Lowest level of a polyomino of 15 squares with repulsive and attractive walls

· · A B ·
C D E F ·
G H I J K
L M · N ·
O · · · ·

In the union of these 15 unit squares, a particle has the energy ∫|∇ψ|² + ∮αψ², so that ∂ψ/∂n + αψ = 0 on the boundary. Here α = −0.5 along the right of N, the bottom of K and the top of K; and α = 5 on every other wall. Bound the lowest eigenvalue λ, in the continuum, and decide its sign. Which shared edges matter most to the lower bound?

Bounds are rounded outwards (lower ones down, upper ones up). Gaps and losses come from the printed numbers.

A constant ψ gives λ ≤ (5×19 − 0.5×3)/15 = 187/30. Along a straight run of squares, the energy per unit probability is at least the lowest level of an interval with the same length and end coefficients.

direction | runs | length | α at the ends | level ≥
along x | AB, LM | 2 | 5, 5 | 1.726
along x | CDEF | 4 | 5, 5 | 0.510
along x | GHIJK | 5 | 5, 5 | 0.338
along x | N | 1 | −0.5, 5 | 0.774
along x | O | 1 | 5, 5 | 5.218
along y | AEI, DHM | 3 | 5, 5 | 0.856
along y | BFJN, CGLO | 4 | 5, 5 | 0.510
along y | K | 1 | −0.5, −0.5 | −1.090

No square's two runs are cheaper than K's, so slicing gives λ ≥ −0.752.

From above, try a piecewise bilinear ψ with these corner values:

 ·  ·  0  2  1  ·
 0  2  6 14  2  ·
 2 12 18 20 10  4
 2 10  5  6 19  4
 1  2  0  0  4  ·
 0  0  ·  ·  ·  ·

Summed over A to O, ∫|∇ψ|² = (672 + 628 + 496 + 880 + 672 + 1024 + 496 + 460 + 1108 + 580 + 864 + 292 + 336 + 1176 + 16)/6 = 4850/3 and ∫ψ² = (1416 + 1096 + 808 + 3688 + 7896 + 5272 + 1768 + 4756 + 5956 + 6964 + 3492 + 640 + 816 + 2460 + 28)/36 = 11764/9. The integral of ψ² is 354 where α = −0.5 and 482/3 where α = 5. So λ ≤ 20187/11764 ≤ 1.716.

Hersch's method gives each shared edge its own number p, and adds p∫ψ² over that edge to the energy on one side and −p∫ψ² on the other, which changes nothing in total. Each square then separates into intervals with these Robin coefficients at their ends (α at walls), and λ is at least the lowest square's level. The table gives each interval's two coefficients and its ground state, with rounded constants and coordinates measured within the square, and adds up the exact levels, each rounded down.

square | x ends: ground state | y ends: ground state | level ≥
A | (5, 0.28): sin(1.47x + 0.29) | (−1.17, 5): sinh(0.957(1−y) + 0.19) | 2.167 − 0.917 = 1.250
B | (−0.28, 5): sin(1.11(1−x) + 0.22) | (−0.83, 5): sin(0.0915(1−y) + 0.018) | 1.221 + 0.008 = 1.229
C | (5, −0.8): sin(0.288x + 0.058) | (−0.31, 5): sin(1.08(1−y) + 0.21) | 0.083 + 1.163 = 1.246
D | (0.8, −0.69): sinh(0.653x + 1.1) | (−0.04, 5): sin(1.29(1−y) + 0.25) | −0.427 + 1.658 = 1.231
E | (0.69, −0.08): cos(0.677x − 0.79) | (−0.04, 1.17): cos(0.880y + 0.045) | 0.458 + 0.774 = 1.232
F | (0.08, 5): sin(1.36(1−x) + 0.27) | (−0.8, 0.83): sinh(0.792(1−y) + 1.9) | 1.858 − 0.628 = 1.230
G | (5, −0.65): sin(0.664x + 0.13) | (0.55, 0.31): cos(0.889y − 0.55) | 0.440 + 0.790 = 1.230
H | (0.65, −0.16): cos(0.575x − 0.85) | (1.23, 0.04): cos(0.953y − 0.91) | 0.330 + 0.908 = 1.238
I | (0.16, −0.56): cosh(0.750x + 0.22) | (5, 0.04): sin(1.34y + 0.26) | −0.562 + 1.792 = 1.230
J | (0.56, −0.39): sinh(0.214x + 0.40) | (0.64, 0.8): cos(1.13y − 0.52) | −0.046 + 1.278 = 1.232
K | (0.39, 5): sin(1.53(1−x) + 0.30) | (−0.5, −0.5): cosh(1.04y − 0.52) | 2.325 − 1.090 = 1.235
L | (5, −0.39): sin(1.00x + 0.20) | (2.02, −0.55): sin(0.490y + 0.24) | 1.003 + 0.239 = 1.242
M | (0.39, 5): sin(1.53(1−x) + 0.30) | (5, −1.23): sinh(1.05y + 0.21) | 2.325 − 1.095 = 1.230
N | (5, −0.5): sin(0.880x + 0.17) | (5, −0.64): sin(0.681y + 0.14) | 0.774 + 0.463 = 1.237
O | (5, 5): sin(2.28x + 0.43) | (5, −2.02): sinh(1.99y + 0.42) | 5.218 − 3.951 = 1.267

Hence λ ≥ 1.229, set by B. Subdividing tightens this. Each row below uses the optimal p on its grid for the lower bound, and Rayleigh–Ritz with piecewise biquadratic functions for the upper one. The best trial state's kinetic energy is 1.20. Graded parts grow as 1:3:5:… from both ends.

parts per side | numbers p | functions | lower | upper | gap/kinetic energy | time
1 | 19 | 83 | 1.234 | 1.415 | 15% | 6 ms
2 equal | 98 | 285 | 1.301 | 1.390 | 7.4% | 10 ms
4 graded | 436 | 1049 | 1.351 | 1.377 | 2.2% | 40 ms
8 graded | 1832 | 4017 | 1.3673 | 1.3742 | 0.58% | 0.1 s
16 graded | 7504 | 15713 | 1.3720 | 1.3738 | 0.15% | 1.0 s

The attraction is too weak to pull λ below zero, which the printed certificate is the first to prove.

The undivided squares give 1.234 with optimal p. Here one edge at a time is held at p = 0, a plain Neumann cut, and the others are re-optimized.

edge | size of its best p | λ ≥ | loss
J–K | 0.39 | 0.637 | 0.597
J–N | 0.64 | 1.041 | 0.193
F–J | 0.80 | 1.047 | 0.187
A–E | 1.18 | 1.136 | 0.098
I–J | 0.56 | 1.159 | 0.075
H–M | 1.23 | 1.181 | 0.053
D–E | 0.70 | 1.184 | 0.050
B–F | 0.82 | 1.206 | 0.028
G–H | 0.65 | 1.216 | 0.018
C–D | 0.80 | 1.221 | 0.013
L–O | 2.03 | 1.227 | 0.007
G–L | 0.55 | 1.230 | 0.004
H–I | 0.16 | 1.231 | 0.003
A–B | 0.28 | 1.232 | 0.002

No other edge costs more than the last row. The largest p, 2.03 at L–O, isn't the most needed: its two squares hold 0.6% of the best trial state, and those of J–K hold 43%.